Ground-state energy in 11 dimensions of matter with the Yukawa repulsion exp(−4r)/r

Identical classical particles lie in 11 dimensions at mean density 1, with the pair energy v(r) = exp(−4r)/r. Bound e₀, the infimum of the energy per particle e over all periodic configurations, with any cell and any number of particles in it.

Bounds are rounded outwards (lower ones down, upper ones up). Gaps come from the printed bounds.

The potential is a mixture of Gaussians, v = ∫ exp(−τr²) dμ with dμ = exp(−4/τ) dτ/√(πτ). Each is positive and has a positive transform, so it contributes at least the larger of 0 and [(π/τ)^(11/2) − 1]/2. So split v at τ = π into the narrow part s and the wide part w, with ŵ(k) = ∫₀^π (π/τ)^(11/2) exp(−π²k²/τ) dμ. Poisson summation gives
e = b + ½ Σ n s(r) + ½ Σ m ŵ(k),
where n is the mean number of partners at distance r, m ≥ 0 is the Bragg intensity at |k| > 0 (1 for each reciprocal vector of a lattice), and transforms use exp(−2πik·x). Both sums are nonnegative, as in Onsager's argument, so e₀ ≥ b = [ŵ(0) − w(0)]/2 ≈ (7.1019109 − 0.1176853)/2, which rounds down to 3.492112.

The lowest six of 10 crystals, with both sums taken over all shells and their tails bounded:
crystal | first two r (n) | ½ Σ n s | first two k (m) | ½ Σ m ŵ | e, at most
A₁₁⁺³ | 1.396 (132), 1.612 (990) | 0.01274 | 1.433 (132), 1.52 (440) | 0.01660 | 3.52146
A₁₁⁺⁴ | 1.433 (132), 1.52 (440) | 0.01253 | 1.396 (132), 1.612 (990) | 0.01700 | 3.52165
D₁₁⁺ | 1.414 (220), 1.658 (1024) | 0.01342 | 1.414 (220), 1.658 (1024) | 0.01799 | 3.52353
A₁₁⁺² | 1.345 (132), 1.648 (924) | 0.01587 | 1.357 (132), 1.487 (132) | 0.02145 | 3.52944
A₁₁⁺⁶ | 1.357 (132), 1.487 (132) | 0.015682 | 1.345 (132), 1.648 (924) | 0.021825 | 3.52962
D₁₁* | 1.065 (22), 1.506 (220) | 0.03388 | 1.328 (220), 1.878 (5302) | 0.03566 | 3.56166

The sums can't both be small. For any radial Schwartz function g, Σ n g(r) − Σ m ĝ(k) = ĝ(0) − g(0), so g ≤ s and ĝ ≥ −ŵ give Cohn and Kumar's bound e₀ ≥ b + [ĝ(0) − g(0)]/2. One shell, the same in r and k, satisfies this identity for every cubic in x = πr² times e⁻ˣ if 8x² − 90x + 195 = 0 and n = m = eˣ/((4/11)x − 1). The larger root is x = 8.320, so r = 1.6274 and n = 2027.6. A cubic can thus gain at most (2027.6/2)(8.8104×10⁻⁶ + 1.1206×10⁻⁵), which rounds up to 0.0203. With x = πr² and y = πk², the transform takes x, x², x³ times e⁻ˣ to 5.5 − y, 35.75 − 13y + y², 268.125 − 146.25y + 22.5y² − y³ times e⁻ʸ. So
g = (−0.02715 − 0.00171x + 0.003898x² − 0.0003344x³) e⁻ˣ has
ĝ = (0.0131375 − (5.8×10⁻⁵)y − 0.003626y² + 0.0003344y³) e⁻ʸ.
Interval arithmetic proves both inequalities for this pair, which gains 0.02014375: e₀ ≥ 3.5122.

Optimized polynomials, verified in the same way. Gaps are relative to the correlation energy, 0.06471, by which the upper bound undercuts the 3.58617 of uncorrelated particles. The shells (uncertified) are the first with a weight over 0.001 in the relaxed optimum, the cheapest n, m ≥ 0 that obey Poisson's formula to that degree. No configuration need have them.
degree | r (n) | k (m) | lower bound | gap | seconds
3 | 1.627 (2028) | 1.627 (2028) | 3.51240 | 14% | 0.06
7 | 1.567 (1186), 2.191 (3.42×10⁴) | 1.567 (1186), 2.191 (3.42×10⁴) | 3.51617 | 8.2% | 0.08
11 | 1.552 (1038), 2.12 (2.03×10⁴) | 1.552 (1038), 2.12 (2.03×10⁴) | 3.51704 | 6.8% | 0.1
19 | 1.547 (991), 2.093 (1.65×10⁴) | 1.547 (991), 2.093 (1.65×10⁴) | 3.51733 | 6.4% | 0.1
31 | 1.547 (986), 2.089 (1.60×10⁴) | 1.547 (986), 2.089 (1.60×10⁴) | 3.51736 | 6.3% | 0.2
So 3.51736 ≤ e₀ ≤ 3.52146.

On the A₁₁⁺³ crystal, the slack n (s − g)/2 or m (ŵ + ĝ)/2 of the last g is shared as 43.8% at r = 1.396, 8.5% at r = 1.612, 3.7% at r = 1.974, 21.6% at k = 1.433, 1.9% at k = 1.52, 16.2% at k = 1.755 and 4.3% farther out.